Two unequal rooms joined by two doors

The hard box 0 < x < 10, 0 < y < 8 has a thin hard wall at x = 7, open for 0 < y < 2 and 6 < y < 8. Bound the lowest levels of the continuum −∇².

Bounds, including those on the lowest level's shift, are rounded outwards (lower ones down, upper ones up). Gaps, percentages and the shift come from the printed numbers.

Without the wall, the first levels are 41π²/1600 = 0.2529 and 89π²/1600 = 0.5490. With the doors shut, the first is 113π²/3136 = 0.355633. At energy E, the mode sin qy with q = mπ/8 has κ = √(q² − E), and with unit value at the wall and zero at both ends, its slope drops there by D = κ(coth 7κ + coth 3κ).

Weinstein's method lowers the levels by relaxing ψ = 0 on the wall to the single condition ∫gψ dy = 0. Take g = 12 on (2, 2.25), 7 on (2.25, 5.75) and 12 on (5.75, 6), so that G = ∫g sin qy dy = [12 cos(2q) − 5 cos(9q/4) + 5 cos(23q/4) − 12 cos(6q)]/q. At E = 0.351:

m | κ | D | G | G²/D ≤
1 | 0.4436073i | −12.093 | 27.0605 | −60.55
3 | 1.018 | 2.041 | −6.919 | 23.46
5 | 1.872 | 3.744 | −7.165 | 13.72
7 | 2.6843 | 5.369 | 2.553 | 1.22
9 | 3.4843 | 6.969 | 5.079 | 3.71
11 | 4.279 | 8.558 | −1.713 | 0.35
13 | 5.071 | 10.14 | −4.248 | 1.78
15 | 5.861 | 11.72 | 1.5687 | 0.21
17 | 6.650 | 13.30 | 3.700 | 1.03
19 | 7.438 | 14.88 | −1.643 | 0.19

The modes that the table skips have G = 0. The later terms add at most 2.55, for a total of at most −12.33. A negative total means that the constraint removes the one level below E, so λ₁ ≥ 0.351. From above, let ψ solve −∇²ψ = Eψ in each room. Across the doors it is piecewise linear, with 0 at the ends and 5 at 1, 6 at 1.5, 6 at 6.5 and 5 at 7. Its transform is F = [3 sin(q) + 14 sin(3q/2) − 12 sin(2q) − 12 sin(6q) + 14 sin(13q/2) + 3 sin(7q)]/q². At E = 0.353:

m | κ | D | F | F²D ≤
1 | 0.44585584i | −21.533 | 5.7162 | −703.5
3 | 1.017 | 2.039 | 11.553 | 272.2
5 | 1.8714 | 3.743 | 7.2566 | 197.1
7 | 2.684 | 5.368 | −0.531 | 1.6
9 | 3.484 | 6.968 | −3.406 | 80.9
11 | 4.2786 | 8.557 | −0.914 | 7.2
13 | 5.070 | 10.14 | 1.492 | 22.6
15 | 5.860 | 11.72 | 0.871 | 8.9
17 | 6.649 | 13.30 | −0.678 | 6.2
19 | 7.438 | 14.88 | −0.699 | 7.3

The modes that the table skips have F = 0. The later terms add at most 12.8, for a total of at most −86.7. This has the sign of ∫|∇ψ|² − Eψ², so λ₁ ≤ 0.353. With several functions of each kind the sums become matrices, whose negative eigenvalues count the levels. The first row below starts afresh, with a constant g on each piece of wall and a single hat function in each door, and later rows subdivide these, most finely near the wall's tips.

functions g, ψ | λ₁ | λ₂ | λ₃ | λ₄ | λ₁'s gap/shift | time
1, 2 | 0.3514 to 0.3534 | 0.715 to 0.810 | 0.932 to 0.948 | 1.01 to 1.22 | 57% | 80 ms
6, 6 | 0.35193 to 0.35236 | 0.8039 to 0.8063 | 0.9386 to 0.9417 | 1.189 to 1.197 | 12% | 0.1 s
12, 12 | 0.35206 to 0.35218 | 0.8050 to 0.8056 | 0.9396 to 0.9404 | 1.192 to 1.194 | 3.4% | 0.1 s
22, 26 | 0.3521096 to 0.3521196 | 0.8052 to 0.8054 | 0.9399 to 0.9401 | 1.192 to 1.194 | 0.28% | 0.2 s

The shift of λ₁ from the shut room is 0.003513 to 0.003524, and the table divides by the first. That is 3.4% of what removing the wall would give, with 50% of it open.